Zero-point isotope shift between ²⁴Mg³⁵Cl and ²⁴Mg³⁷Cl

The ²Σ⁺ state of ²⁴Mg³⁵Cl, not rotating and with electron spin ignored, is modelled in cm⁻¹ on the whole line by

H = −2.0025 d²/dx² + V, V = 26570y² − 800y³ + 2600y⁴ − 500y⁵, y = 1 − e⁻ˣ < 1.

Here x = 1.3(r − 2.215) for a bond length r in Å, and the reduced mass 14.2269 u gives the kinetic coefficient K = 2.0025. V was fitted to CCSD(T)/def2-TZVPP energies from 1.97 to 2.63 Å (rms error 2 cm⁻¹ about its unrounded minimum) and made to keep a single well outside that range; the rounded numbers define H.

For ²⁴Mg³⁷Cl (reduced mass 14.5466 u) V is the same and K = 1.95849. With E(K) the lowest eigenvalue, bound Δ = E(2.0025) − E(1.95849), and the rms spread of r in ²⁴Mg³⁵Cl. All claims are about this model, not about experiment.

Bounds, including derived ones and any figure marked "at least", are rounded outwards (lower ones down, upper ones up). Percentages of Δ come from the printed bounds, and ⟨V⟩ is the printed upper bound less the kinetic energy.

Sturm's theorem gives V ≥ 26524(y − 5.4×10⁻⁵)² − 0.04, a Morse curve, so at each K used below

E(K) ≥ 0.999946√(26524K) − K/4 − 0.04.

This is 229.912 for ²⁴Mg³⁵Cl and 227.376 for ²⁴Mg³⁷Cl. The state exp(−px − be⁻ˣ) has kinetic energy Kp/2. For ²⁴Mg³⁵Cl, p = 114.78 and b = 115.3 give 114.92348 and ⟨V⟩ ≈ 115.37152, so E ≤ 230.29500, with energy variance 0.5051. For ²⁴Mg³⁷Cl, p = 116.08 and b = 116.6 give 113.67076 and ⟨V⟩ ≈ 114.08357, so E ≤ 227.75433, with energy variance 0.4758. From V ≥ 26500y², the next levels are at least 686.5 and 679. Temple's inequality subtracts 0.5051/456.21 and 0.4758/451.25, leaving the lower bounds 230.29389 and 227.75326.

Subtracting gives 2.15 ≤ Δ ≤ 2.92 with the Morse bound. But H is linear in K, so E(K) is concave, and the slope Δ/0.04401 lies between those of chords reaching a distance h further out on either side, to fictitious masses. Errors in E are then multiplied by 0.04401/h, while curvature costs more as h grows. With h = 0.3, the Morse formula gives E(2.3025) ≥ 246.497 and E(1.65849) ≥ 209.271, so

(246.497 − 230.295)/0.3 ≤ Δ/0.04401 ≤ (227.75433 − 209.271)/0.3, or 2.37 ≤ Δ ≤ 2.72.

The table repeats this with three grades of bound on E, each also calculated at the fictitious masses. The last multiplies the trial state by a sextic in y (4 ms per mass), which gives [230.2946573, 230.2946574] and [227.7539992, 227.7539993] for the two real ones.

Δ from | Morse | Temple | Temple, 7 functions
subtraction | [2.15, 2.92] | [2.5395, 2.5418] | [2.5406580, 2.5406582]
h = 1 | [2.24, 3.02] | [2.27, 3.01] | [2.27, 3.01]
h = 0.3 | [2.37, 2.72] | [2.43, 2.67] | [2.43, 2.67]
h = 0.08 | [2.28, 2.79] | [2.501, 2.583] | [2.501, 2.582]
h = 0.02 | [1.6, 3.4] | [2.517, 2.564] | [2.520, 2.562]
h = 0.004 | [−1.7, 6.8] | [2.513, 2.569] | [2.525, 2.557]

With the Morse bound, chords at h = 0.3 narrow the width from 30% of Δ to 14%. With Temple's, subtraction (0.091% of Δ) beats the best chords (1.8%, at h = 0.02). With 7 functions, subtraction (7.9×10⁻⁶% of Δ) beats the best chords (1.3%, at h = 0.004). The table's best ends give 2.5406580 ≤ Δ ≤ 2.5406582 cm⁻¹. The harmonic rule √26570·(√2.0025 − √1.95849) = 2.54881 is too high by at least 0.0081; less the Morse term 0.04401/4 it is 2.53781, too low by at least 0.0028.

The slope dE/dK is ⟨−d²/dx²⟩. Chords to K = 2.0025 ± 0.002, with 11 functions, put it between 57.394 and 57.424, so Heisenberg's inequality gives Var x ≥ 1/(4·57.424). In the other direction, the sum rule Σₙ(Eₙ − E₀)|x₀ₙ|² = 2.0025 gives Var x ≤ 2.0025/(E₁ − E₀). From V ≥ 26600(y − 0.0003)² − 1, E₂ ≥ 1140, and Lehmann's method with 10 functions proves E₁ − E₀ ≥ 457.719. Dividing by the scale 1.3 Å⁻¹, the rms spread of r in ²⁴Mg³⁵Cl lies in [5.075, 5.088] pm. A grid solution has 5.082 pm, with 0.46% of the sum rule beyond n = 1 (both uncertified). The harmonic value 5.06800 pm is too low by at least 0.0069 pm.

Gaps and ratios use the printed bounds unless stated. Intermediate decimals and uncertified values are each rounded from full precision, but the Morse term is subtracted from the harmonic rule as printed.